Intermediate Hamiltonians for a Coulomb potential with a Gaussian core in two dimensions

In the continuum in two dimensions, H = −½∇² + V(r) in atomic units, with V(r) = −1/r + 10e^(−r²). Bound the lowest level E with |m| = 1 and with |m| = 2, by splitting off a solvable Coulomb Hamiltonian H₀ and projecting the rest on N functions. Errors, in brackets, are relative to the binding energy.

Bounds are rounded outwards (lower ones down, upper ones up), and the Sturmians' κ and Z in the safe direction. Errors come from the printed numbers.

Write H = H₀ + W with W > 0. By Cauchy–Schwarz, W ≥ Σ|i⟩(B⁻¹)ᵢⱼ⟨j| for any N functions, where Bᵢⱼ = ⟨i|1/W|j⟩. Bazley takes H₀'s lowest eigenstates, so the levels are bounded below by those of an N×N matrix, but capped at the first level of H₀ that is left out. Ritz's upper bound uses ⟨i|W|j⟩ in place of B⁻¹. Integrals and eigenvalues are enclosed in interval arithmetic, and errors are measured from the middle of a validated node count's interval. The tables give that matrix's lowest eigenvalue, the cap, and the resulting bounds.

For |m| = 1, −0.138735 < E < −0.138734, and the next level is between −0.05872 and −0.05871. The base potential −1.05/r leaves W = 0.05/r + 10e^(−r²). H₀'s levels begin −0.245, −0.0882 and −0.045, and its first two reduced radial functions are r^(3/2) e^(−7r/10) and (1 − 7r/25)r^(3/2) e^(−21r/50). In the first, ⟨1/W⟩ ≈ 41.800341, whose inverse 0.0239232 replaces ⟨W⟩ ≈ 0.636271. For N = 2, with normalized functions, B ≈ [[41.8003, −26.7234], [−26.7234, 169.263]] and B⁻¹ ≈ [[0.0266091, 0.00420106], [0.00420106, 0.00657123]].
N | matrix's lowest | cap | lower | Ritz | lower, next level
1 | −0.2211 | −0.0882 | −0.222 (60%) | 0.392 (383%) | −0.0882 (50%)
2 | −0.2185 | −0.045 | −0.219 (58%) | −0.112 (19%) | −0.0815 (39%)
3 | −0.2176 | −49/1800 | −0.218 (57%) | −0.115 (17%) | −0.0810 (38%)
4 | −0.2172 | −441/24200 | −0.218 (57%) | −0.116 (16%) | −0.0808 (38%)
6 | −0.2168 | −0.0098 | −0.217 (56%) | −0.117 (16%) | −0.0807 (37%)

The deeper base −3.9/r, tuned for N = 6, has the levels −3.38, −1.2168 and −1521/2450. In its lowest state, ⟨1/W⟩ ≈ 0.1307203, whose inverse 7.64992 replaces ⟨W⟩ ≈ 10.7646. For N = 2, with normalized functions, B ≈ [[0.1307203, −0.08963713], [−0.08963713, 0.7388759]] and B⁻¹ ≈ [[8.34405, 1.01226], [1.01226, 1.47621]].
N | matrix's lowest | cap | lower | Ritz | lower, next level
1 | 4.270 | −1.2168 | −1.22 (779%) | 7.39 (5430%) | −1.22 (1980%)
2 | 0.0509 | −1521/2450 | −0.621 (348%) | 0.415 (399%) | −0.621 (958%)
3 | −0.13316 | −169/450 | −0.376 (171%) | −0.127 (8.5%) | −0.376 (540%)
4 | −0.139261 | −1521/6050 | −0.252 (82%) | −0.1372 (1.1%) | −0.252 (329%)
6 | −0.139325 | −0.1352 | −0.13933 (0.43%) | −0.1376 (0.82%) | −0.1352 (130%)
The cap sets the lower bound on E at N = 1, 2, 3 and 4.

Bound Coulomb states are not complete, but the Sturmians Sₙ, which are r^(3/2) e^(−κr) times Laguerre polynomials orthonormal in the weight 1/r, are. With a base −Z/r, they make H₀ + ½κ² diagonal, with entries κ(n + 1.5) − Z for n = 0, 1, …. Projecting W on Sₙ/r then proves E ≥ −½κ² if that diagonal plus B⁻¹ is positive, and no omitted entry is negative. Any Z ≥ 1 keeps W positive, and Z is taken about as large as the omitted entries allow. The Ritz column uses its own κ, at which −½κ² is its result. For N = 1, κ = 0.543 and Z = 1.35 give the entries −0.5355 and 0.0075, and B⁻¹ ≈ 0.537589 lifts the first to 0.0021. For N = 2, κ = 0.5309 and Z = 1.85 give the entries −1.05365, −0.52275 and 0.00815. Then B ≈ [[0.870887, −0.283444], [−0.283444, 0.883795]], and the sum [[0.228429, 0.411179], [0.411179, 0.740604]] has determinant 0.00011.
N | κ | Z | lower | Sturmian Ritz | time
1 | 0.543 | 1.35 | −0.1475 (6.3%) | −0.072 (48%) | 0.2 s
2 | 0.5309 | 1.85 | −0.1410 (1.6%) | −0.1345 (3.1%) | 0.5 s
3 | 0.5293 | 2.3 | −0.1401 (0.98%) | −0.1369 (1.3%) | 0.9 s
4 | 0.5283 | 2.9 | −0.13956 (0.60%) | −0.1369 (1.3%) | 1.2 s
6 | 0.52728 | 3.9 | −0.13902 (0.21%) | −0.1376 (0.82%) | 1.7 s
From below, six Sturmians beat the best result with six bound states.

For |m| = 2, −0.0772522 < E < −0.0772521, and the next level is between −0.03959 and −0.03958. With the base −1.05/r, H₀'s levels begin −0.0882, −0.045 and −49/1800, and its first two reduced radial functions are r^(5/2) e^(−21r/50) and (1 − 3r/25)r^(5/2) e^(−3r/10). In the first, ⟨1/W⟩ ≈ 141.8889, whose inverse 0.00704777 replaces ⟨W⟩ ≈ 0.0162582. For N = 2, with normalized functions, B ≈ [[141.889, −48.8755], [−48.8755, 313.870]] and B⁻¹ ≈ [[0.00744723, 0.00115967], [0.00115967, 0.00336662]].
N | matrix's lowest | cap | lower | Ritz | lower, next level
1 | −0.08115 | −0.045 | −0.0812 (5.1%) | −0.0719 (6.9%) | −0.0450 (14%)
2 | −0.08079 | −49/1800 | −0.0808 (4.6%) | −0.0734 (5.0%) | −0.0416 (5.1%)
3 | −0.08067 | −441/24200 | −0.0807 (4.5%) | −0.0737 (4.6%) | −0.0414 (4.6%)
4 | −0.08062 | −441/33800 | −0.0807 (4.5%) | −0.0739 (4.3%) | −0.0414 (4.6%)
6 | −0.08057 | −441/57800 | −0.0806 (4.3%) | −0.0740 (4.2%) | −0.0413 (4.3%)

The deeper base −3.3/r, tuned for N = 6, has the levels −0.8712, −1089/2450 and −121/450. In its lowest state, ⟨1/W⟩ ≈ 0.873407, whose inverse 1.14494 replaces ⟨W⟩ ≈ 1.93796. For N = 2, with normalized functions, B ≈ [[0.8734075, −0.3904219], [−0.3904219, 2.143965]] and B⁻¹ ≈ [[1.24640, 0.226973], [0.226973, 0.507758]].
N | matrix's lowest | cap | lower | Ritz | lower, next level
1 | 0.2737 | −1089/2450 | −0.445 (476%) | 1.07 (1490%) | −0.445 (1020%)
2 | −0.05616 | −121/450 | −0.269 (248%) | −0.0444 (43%) | −0.269 (580%)
3 | −0.076399 | −0.18 | −0.180 (133%) | −0.0755 (2.3%) | −0.180 (355%)
4 | −0.0772800 | −1089/8450 | −0.1289 (67%) | −0.077217 (0.046%) | −0.1289 (226%)
6 | −0.0772839 | −0.0753633 | −0.077284 (0.041%) | −0.077224 (0.036%) | −0.0754 (90%)
The cap sets the lower bound on E at N = 1, 2, 3 and 4.

With Sturmians, the entries are κ(n + 2.5) − Z. For N = 1, κ = 0.396 and Z = 1.38 give the entries −0.39 and 0.006, and B⁻¹ ≈ 0.390100 lifts the first to 0.00010. For N = 2, κ = 0.3946 and Z = 1.77 give the entries −0.7835, −0.3889 and 0.0057. Then B ≈ [[1.2748836, −0.038637643], [−0.038637643, 1.2353612]], and the sum [[0.00162955, 0.0245560], [0.0245560, 0.421348]] has determinant 0.000084.
N | κ | Z | lower | Sturmian Ritz | time
1 | 0.396 | 1.38 | −0.0785 (1.6%) | −0.0746 (3.4%) | 0.2 s
2 | 0.3946 | 1.77 | −0.07786 (0.79%) | −0.0756 (2.1%) | 0.5 s
3 | 0.39392 | 2.1 | −0.07759 (0.44%) | −0.07628 (1.3%) | 0.8 s
4 | 0.39351 | 2.5 | −0.07743 (0.23%) | −0.07667 (0.75%) | 1.1 s
6 | 0.39321 | 3.3 | −0.077308 (0.072%) | −0.07708 (0.22%) | 1.9 s
From below, these Sturmians don't beat the best result with six bound states.